A lower bound from overlapping impurity models for the cation of pentalene in the Hubbard model

The neutral parent is C₈H₆, with the SMILES C1=CC2=CC=CC2=C1. Its eight carbons, numbered in that order, have one π orbital each, and the nine bonds are 1–2–…–8, 1–8 and 3–7. The Hamiltonian is H = −t Σ hᵢⱼ + U Σ nᵢ↑nᵢ↓, where hᵢⱼ = Σσ (c†ᵢσ cⱼσ + h.c.) hops along a bond. Here t = 1 and U = 3, so energies are in units of t.

We bound E₀, the lowest energy of this finite lattice model with seven π electrons, by writing H as small impurity models plus free electrons.

Bounds are rounded outwards (lower ones down, upper ones up). Gaps and their percentages come from the printed numbers.

The Hückel levels are −2.343, −1.414, −1, −0.471, 0, 1.414, 1.814 and 2, so seven free electrons leave an open shell, with one in the orbital at −0.471. The best determinant found gives −5.745 and a Lanczos vector of spin 1/2 over 3920 determinants gives E₀ ≤ −6.628. The difference, 0.883, serves as the correlation energy.

Let P be the spin-summed density matrix of free electrons at a temperature τ. For τ = 0.5, the best of seven tried for single atoms, the chemical potential is −0.41 and the occupations, each rounded from its full value, are 1.96, 1.76, 1.53, 1.06, 0.61, 0.05 and 0.02 (×2). In P, atom i is tied to just one other orbital, its bath fᵢ ∝ Σ Pᵢⱼcⱼ over j ≠ i. Since 3n↑n↓ = 1.5(n − 1)² + 1.5(n − 1), we take from H, for each atom, the two-orbital piece 1.5(nᵢ − 1)² − vΣσ(c†ᵢσfᵢσ + h.c.) + a(nᵢ − 1) + b(Σσ f†ᵢσfᵢσ − 1), with fᵢ normalized. What remains has no interaction, and the lowest energies of all the parts add up to a lower bound, although the fᵢ overlap. A piece's lowest energy is taken over all electron numbers. Below, fᵢ is row i of 100P, rounded and without its smallest entries, for the first of the equivalent atoms; v, a and b are tuned; and the slack is the piece's mean in the symmetry-averaged trial state less its bound.

atoms | fᵢ ∝ | v | a | b | energy ≥ | slack
1, 5 | 53c₂ + 53c₈ − 7c₄ − 7c₆ − 3c₅ | 0.66 | 1.04 | 0.46 | −0.8065 | 0.148
2, 4, 6, 8 | 53c₁ + 49c₃ − 11c₆ + 9c₄ − 7c₅ + 4c₈ | 0.49 | 0.84 | 0.27 | −0.5174 | 0.094
3, 7 | 49c₂ + 49c₄ + 40c₇ | 0.7 | 0.92 | 0.52 | −0.8603 | 0.162

The 8 pieces add up to at least −5.4032. H's one-body matrix less theirs has eigenvalues e = −2.338, −1.500, −1.190, −1.189, −1.186, −1.184, −0.904 and −0.829, and the remainder is Σ e(n − 1) over those orbitals, plus (U/2)(7 − 8) = −1.5. With 7 electrons Σ e(n − 1) is at least −0.926, so E₀ ≥ −1.5 − 0.926 − 5.4032 = −7.8292. The 8 pieces' slacks add up to 0.996, which is 83% of the 1.2012 between this and the upper bound.

With P unrounded, τ sets how far the baths reach. A piece can also be a bond with its baths (orthogonalized to it and each other), any one-body terms and tuned shares of U. Each bound is found and verified in about 0.2 s for atoms and 0.7 s for bonds, and gaps are shares of the correlation energy.

τ | neighbours' share of Σ Pᵢⱼ², i ≠ j | E₀ ≥ from 8 atoms | gap | E₀ ≥ from 9 bonds | gap
0.1 | 83% | −8.219 | 180% | −7.432 | 91%
0.2 | 87% | −8.137 | 171% | −7.373 | 84%
0.3 | 92% | −8.000 | 155% | −7.284 | 74%
0.5 | 97% | −7.804 | 133% | −7.218 | 67%
0.7 | 99% | −7.809 | 134% | −7.230 | 68%
1 | 99.6% | −7.864 | 140% | −7.257 | 71%
2 | 99.9% | −7.960 | 151% | −7.329 | 79%

At τ = 0.5, the 12 connected triples with their baths (up to six orbitals, 28 s) give E₀ ≥ −6.878, a gap of 28%. Without baths, the bounds and gaps are −9.986 (380%) for atoms, −9.049 (274%) for bonds, −7.998 (155%) for triples and −7.446 (93%) for connected sets of four. At best, −6.878 ≤ E₀ ≤ −6.628. At other U, the best of those temperatures give:

U | best determinant | E₀ ≤ | τ | E₀ ≥ from atoms | gap | τ | E₀ ≥ from bonds | gap
0.5 | −9.2434 | −9.2728 | 0.1 | −9.5167 | 830% | 0.2 | −9.3676 | 322%
1 | −8.507 | −8.624 | 0.2 | −9.118 | 422% | 0.3 | −8.843 | 187%
2 | −7.059 | −7.511 | 0.5 | −8.398 | 196% | 0.5 | −7.934 | 94%
4 | −4.773 | −5.940 | 0.7 | −7.367 | 122% | 0.7 | −6.680 | 63%
8 | −3.216 | −4.404 | 1 | −6.527 | 179% | 1 | −5.446 | 88%